Young-diagram inequalities for an SU(4) branched chain with four sites and one pendant site per cell

For each n ∈ ℤ, the sites aₙ, bₙ, cₙ and dₙ have four states (colours), P swaps two sites, and

H = Σₙ [P(aₙ, bₙ) + P(aₙ, cₙ) + P(cₙ, aₙ₊₁) + P(bₙ, dₙ)].

Bound the ground-state energy per cell, e, in exact rationals.

Bounds and percentage ranges are rounded outwards (lower ends down, upper ends up), but values after ≈ are rounded to the nearest. The gap and percentages come from the printed bounds.

Averaged over n, let x = ⟨P(aₙ, bₙ)⟩, y = ⟨P(aₙ, cₙ) + P(cₙ, aₙ₊₁)⟩/2 and z = ⟨P(bₙ, dₙ)⟩, so that e = x + 2y + z. A block here is two groups of sites, with one coupling inside each and one between them. The sum P(A) of all swaps in a group equals Σ(column − row) over the boxes of its Young diagram, which has at most four rows and is written by row lengths. The swaps across are P(A; B) = P(A ∪ B) − P(A) − P(B), and α⊗β → γ gives the diagrams of A, B and A ∪ B. A block's lowest level, averaged over its images under the lattice's symmetries, is a linear inequality on the means, and a linear program combines these.

Single bonds give x ≥ −1, y ≥ −1 and z ≥ −1, so e ≥ −1 − 2 − 1 = −4. Such blocks of three, four, five or six gain nothing in x, y and z alone.

Bring in the uncoupled p = ⟨P(aₙ, dₙ)⟩ and q = ⟨P(aₙ, aₙ₊₁)⟩, which must cancel in the end:
- P(c₁, b₂, c₂, d₂, a₃; a₂) is least for [221]⊗[1] → [2211], at −5 + 2 = −3, tied with [311]⊗[1] → [3111], so x + 2y + p + q ≥ −3.
- 2P(a₁, d₁; b₁) − P(a₁, d₁) is least for [11]⊗[1] → [111], at 2(−3 + 1) − (−1) = −3, tied with [2]⊗[1] → [21], so 2x + 2z − p ≥ −3.
- 2P(a₁, a₂; c₁) − P(a₁, a₂) is least for [11]⊗[1] → [111], at 2(−3 + 1) − (−1) = −3, tied with [2]⊗[1] → [21], so 4y − q ≥ −3.
Then e = (1/3)(x + 2y + p + q) + (1/3)(2x + 2z − p) + (1/3)(4y − q) + (1/3)z ≥ −1 − 1 − 1 − 1/3 = −10/3 ≈ −3.3333. An optimal point is x = −5/6, y = −3/4, z = −1, p = −2/3, q = 0.

All two-group blocks of up to six among seven consecutive sites (ordered a₁, b₁, c₁, d₁, a₂, …), with 18 unknowns, stay at −10/3. The uncoupled p and q were picked with hindsight, by trying subsets of the means in this program's certificate.

From above, take products of antisymmetrized blocks. A swap is −1 inside one, and between blocks its mean is the chance of equal colours. Periods of 1, 2 and 3 cells were searched.
- Single sites, repeated every cell: give colour 1 to a₁, d₁ and colour 2 to b₁, c₁. Then x = 0, y = 0 and z = 0, so e ≤ 0.
- Pairs, repeated every two cells: antisymmetrize a₁c₁ in colours {1, 2}, b₁d₁ in colours {3, 4}, a₂c₂ in colours {3, 4} and b₂d₂ in colours {1, 2}. Then x = 0, y = (−2×1 + 2×0)/4 = −1/2 and z = −1, so e ≤ −2.
- Up to four sites, repeated every cell: antisymmetrize a₁b₁c₁d₁ in a singlet. Then x = −1, y = (−1 + 1/4)/2 = −3/8 and z = −1, so e ≤ −11/4 = −2.75.

Numerically, weighted clusters of 8 sites certify e ≥ −3.221 (0.8 s for the best cluster tried), and a matrix-product state of bond dimension 32 certifies e ≤ −3.071 (8 s). The gap between the rational bounds −10/3 and −11/4 is 0.583, about 14% of the best upper bound's depth below the infinite-temperature energy of 1. By the numerical bounds, the rational lower bound's own error is 19 to 45% of that gap.

The matrix-product state has x = −0.865, y = −0.617, z = −0.972, p = −0.717 and q = 0.173 (uncertified).